Delsarte–Yudin bounds for 76 pure states on ℂP⁵ with the Gaussian core exp(−2.5r²)

N = 76 pure states of a system with 6 levels act as classical particles. Unit vectors x and y have the distance r = √(1 − |⟨x,y⟩|²). The energy E sums exp(−2.5r²) over all 2850 pairs, and E₀ is its minimum.

Bounds are rounded outwards (lower ones down, upper ones up). Gaps come from the printed bounds.

With t = |⟨x,y⟩|², a pair has f(t) = exp(2.5t − 2.5). The zonal polynomials of ℂP⁵ are P₁ = (6t − 1)/5, P₂ = (28t² − 14t + 1)/15, P₃ = (120t³ − 108t² + 24t − 1)/35, P₄ = (495t⁴ − 660t³ + 270t² − 36t + 1)/70, … By the addition theorem, each structure factor S_k = 1 + (1/38) Σ_pairs P_k(t) is a sum of squares. For h = Σ c_k P_k,
E = 2888 c₀ − 38 h(1) + Σ_pairs (f − h) + 38 Σ_(k≥1) c_k S_k,
so E₀ ≥ 2888 c₀ − 38 h(1) if h ≤ f and c₁, c₂, … ≥ 0.

Where should h touch f? The uniform moments are ⟨t^j⟩ = 1/6, 1/21, 1/56, … If S₁ to S_m vanished, a particle's 75 partners would have Σ t^j = 76⟨t^j⟩ − 1 = 35/3, 55/21, 5/14, … up to j = m. Rule m, the Gauss or Radau quadrature for these sums, puts w partners at each root t of a polynomial. As f's derivatives are nonnegative, its Hermite interpolant there is an h ≤ f. Each has c_k ≥ 0, and proves E₀ ≥ 38 Σ w f. The last column is the rule's own 1 + Σ w P_(m+1)(t), which no real configuration can make negative. All entries are calculated from the unrounded t and w.
m | polynomial | t (w) | f(t) | lower bound | S_(m+1)
1 | 45t − 7 | 0.156 (75) | 0.1211 | 345.1 | −1.5
2 | t(49t − 11) | 0 (23.03), 0.224 (51.97) | 0.08208, 0.1439 | 355.978 | 0.79
At m = 3, 112t² + 7t − 5 has a root outside (0, 1). Rule 2 has S₄ = 1.6, S₅ = 0.59, S₆ = 1.2, S₇ = 0.97, S₈ = 1.0, and nothing negative up to k = 14, so by duality those degrees add nothing.

For an explicit h of degree 2, round the nodes to 0, 0.22, 0.22 (doubled where h is tangent). Calculated unrounded and shown to 6 decimals, f's divided differences are
order 0: 0.082085, 0.142274, 0.142274
order 1: 0.273587, 0.355685
order 2: 0.373175
h = 0.082085 + 0.273587t + 0.373175t(t − 0.22)
= 0.082085 + 0.191488t + 0.373175t²
= 0.13177 + 0.315063 P₁ + 0.199915 P₂.
Here f − h = t(t − 0.22)² f⁽³⁾(ξ)/6 ≥ 0, h(1) = 0.646748 and E₀ ≥ 355.97.

The best of 531 numerical descents has, numerically, 51 kinds of site, with t from 0 to 0.356. Its verified energy gives 355.978 ≤ E₀ ≤ 356.506. Random positions average 381.10, so the correlation energy (the amount that the upper bound saves) is 24.59. Relative to the correlation energy, the gap is 46% at degree 1 and 2.1% at 2.

Of the remaining gap of 0.528, Σ (f − h) supplies 92.7% (all shares are uncertified, and from unrounded values). Here the trial's pairs are assigned to the relaxed optimum's nearest shell in t:
r | partners, relaxed | partners, trial | share of gap
0.881 | 52.0 | 48.82 | 52.9%
1.000 | 23.0 | 26.18 | 39.8%
The S_k supply 7.3%. Forbidding P_k at degree 2 adds the last column to the relative gap. A 0 means zero within the solvers' tolerance.
k | c_k | relaxed S_k | trial S_k | share of gap | loss
1 | 0.316 | 0 | 6.8×10⁻⁵ | 0.2% | 496%
2 | 0.201 | 0 | 0.0049 | 7.1% | 44%

No slack term can exceed the gap, so a ground state has S₁ ≤ 0.528/(38c₁) ≤ 0.044.